Bounds from concavity in the Hubbard model on a chain with four-rings, 7-rings and four sites per cell at n = 1/2

Spin-½ electrons move on an infinite one-dimensional lattice with sites A, B, C and D in each cell. Each cell's bonds, with the far end's cell offset in brackets, are of four types:
  α: A–B
  β: A–C, B–D
  γ: B–C(1), D–A(1)
  δ: C–D(1)
Each site has three bonds.

  H = −Σ_bonds t T_ij + Σ_sites U d_i,

with T_ij = Σ_σ (c†_iσ c_jσ + h.c.), n_i = n_i↑ + n_i↓ and d_i = n_i↑ n_i↓. Here t = 1 and U = 2. There are n = 1/2 electrons per site, or 2 per cell, and e is the ground-state energy per site. What do energy bounds at other values of U prove about w = ⟨∂H/∂U⟩ per site, in any ground state at U = 2?

Bounds on e and w are rounded outwards (lower ones down, upper ones up), and a tiny safety margin can shift even round values. Gaps come from the printed numbers.

Here w = 0.5⟨d_i on A and B⟩ + 0.5⟨d_i on C and D⟩, averaged over equivalent terms. The ground state at U = 2 is a trial state at any other U, so e(U) ≤ e(2) + (U − 2)w. A lower bound at a larger U therefore limits w from below, and one at a smaller U from above.

Lower bounds come from Anderson's argument. In a symmetry-averaged state equivalent terms have equal means, so one cell of H − μ Σ n_i has the same mean as any cluster operator h with the same total coefficient for each type of term. That mean is at least the lowest level of h over all particle numbers, or the sum of these if several clusters share h. The equivalent sites are A ~ B and C ~ D. The coefficients are optimized on the sites A0 B0 D0 C1 (I) and B0 A1 C1 D2 (II), and then on C0 A1 B1 D1 A2 B2 C2 D3, in 5 s a point. Sites are named by position, so B1 is site B of cell 1. Upper bounds are from matrix-product states of bond dimension up to 56. The gap between the two is given relative to the energy that the upper bound gains over uncorrelated sites, filled at random so as to minimize just the on-site terms. These have energy 0.

At U = 2, with sites numbered from 1 as listed, the coefficients on four sites, at μ = −0.77, round to
  h on I = −T_12 − 1.02 T_23 − 1.02 T_24 + 0.52 d_1 + 2.44 d_2 + 0.54 d_3 + 0.54 d_4 + 0.03 n_1 + 1.64 n_2 + 0.05 n_3 + 0.04 n_4.
  h on II = −0.98 T_23 − 0.98 T_13 − T_34 + 0.52 d_1 + 0.52 d_2 + 2.39 d_3 + 0.53 d_4 − 0.06 n_1 − 0.07 n_2 + 1.5 n_3 − 0.05 n_4.
With 0, 1, 2, … electrons the lowest levels are about 0.00, −1.09, −1.949, −1.80, −1.60, −1.08, −0.54, 2.75, 7.56 on I; 0.00, −1.16, −2.094, −2.049, −1.95, −1.54, −1.11, 2.00, 6.60 on II. The proved minima give e ≥ [−1.9492 − 2.0936 − 0.77 × 2]/4 ≥ −1.396.

At U = 4, the coefficients on four sites, at μ = −0.42, round to
  h on I = −T_12 − T_23 − T_24 + 1.09 d_1 + 4.71 d_2 + 1.09 d_3 + 1.1 d_4 − 0.08 n_1 + 1.21 n_2 − 0.08 n_3 − 0.08 n_4.
  h on II = −T_23 − T_13 − T_34 + 1.1 d_1 + 1.1 d_2 + 4.71 d_3 + 1.1 d_4 − 0.15 n_1 − 0.14 n_2 + 1.15 n_3 − 0.15 n_4.
The levels are about 0.00, −1.28, −2.161, −2.05, −1.78, −0.86, 0.07, 3.46, 9.93 on I; 0.00, −1.35, −2.290, −2.251, −2.04, −1.18, −0.31, 3.02, 9.43 on II. The proved minima give e ≥ [−2.1611 − 2.2905 − 0.42 × 2]/4 ≥ −1.323.

The table's other lower bounds, including all those on 8 sites, come from separate certificates that are not shown. Unless stated otherwise, what follows uses the better lower bound in each row.
U | lower bound, 4 sites | lower bound, 8 sites | upper bound | gap
0 | −1.501 | −1.208 | – | –
0.5 | −1.471 | −1.178 | – | –
1 | −1.444 | −1.153 | −1.098 | 5.0%
1.5 | −1.419 | −1.131 | – | –
2 | −1.396 | −1.111 | −1.055 | 5.3%
3 | −1.357 | −1.079 | – | –
4 | −1.323 | −1.054 | −0.993 | 6.1%
6 | −1.271 | −1.018 | – | –
8 | −1.233 | −0.993 | – | –

The chords from U = 2 are:
  to 0: w ≤ (−1.055 + 1.208)/2 ≤ 0.077
  to 0.5: w ≤ (−1.055 + 1.178)/1.5 ≤ 0.082
  to 1: w ≤ (−1.055 + 1.153) ≤ 0.098
  to 1.5: w ≤ (−1.055 + 1.131)/0.5 ≤ 0.152
  to 3: w ≥ (−1.079 + 1.055) ≥ −0.024
  to 4: w ≥ (−1.054 + 1.055)/2 ≥ 0.000
  to 6: w ≥ (−1.018 + 1.055)/4 ≥ 0.009
  to 8: w ≥ (−0.993 + 1.055)/6 ≥ 0.010
So 0.010 ≤ w ≤ 0.077, from U = 8 and 0. The trial state has 0.038 (uncertified). With four sites the range is −0.030 to 0.223. The short chord to 3 is not the best, and over so small a step the gap 0.056 amounts to 0.056 in w.

At U = 1 the best chords go to 6 and 0: w ≥ (−1.018 + 1.098)/5 ≥ 0.016 and w ≤ (−1.098 + 1.208) ≤ 0.110, against 0.049 in the trial state.
At U = 4 the best chords go to 8 and 0.5: w ≥ (−0.993 + 0.993)/4 ≥ 0.000 and w ≤ (−0.993 + 1.178)/3.5 ≤ 0.053, against 0.024 in the trial state.
These two ranges overlap, so they do not prove that w changes at all. Concavity also fills in the table: e(2.5) is at least the average of −1.111 and −1.079, so at least −1.095, and at most −1.055 + 0.5 × (0.077) ≤ −1.016.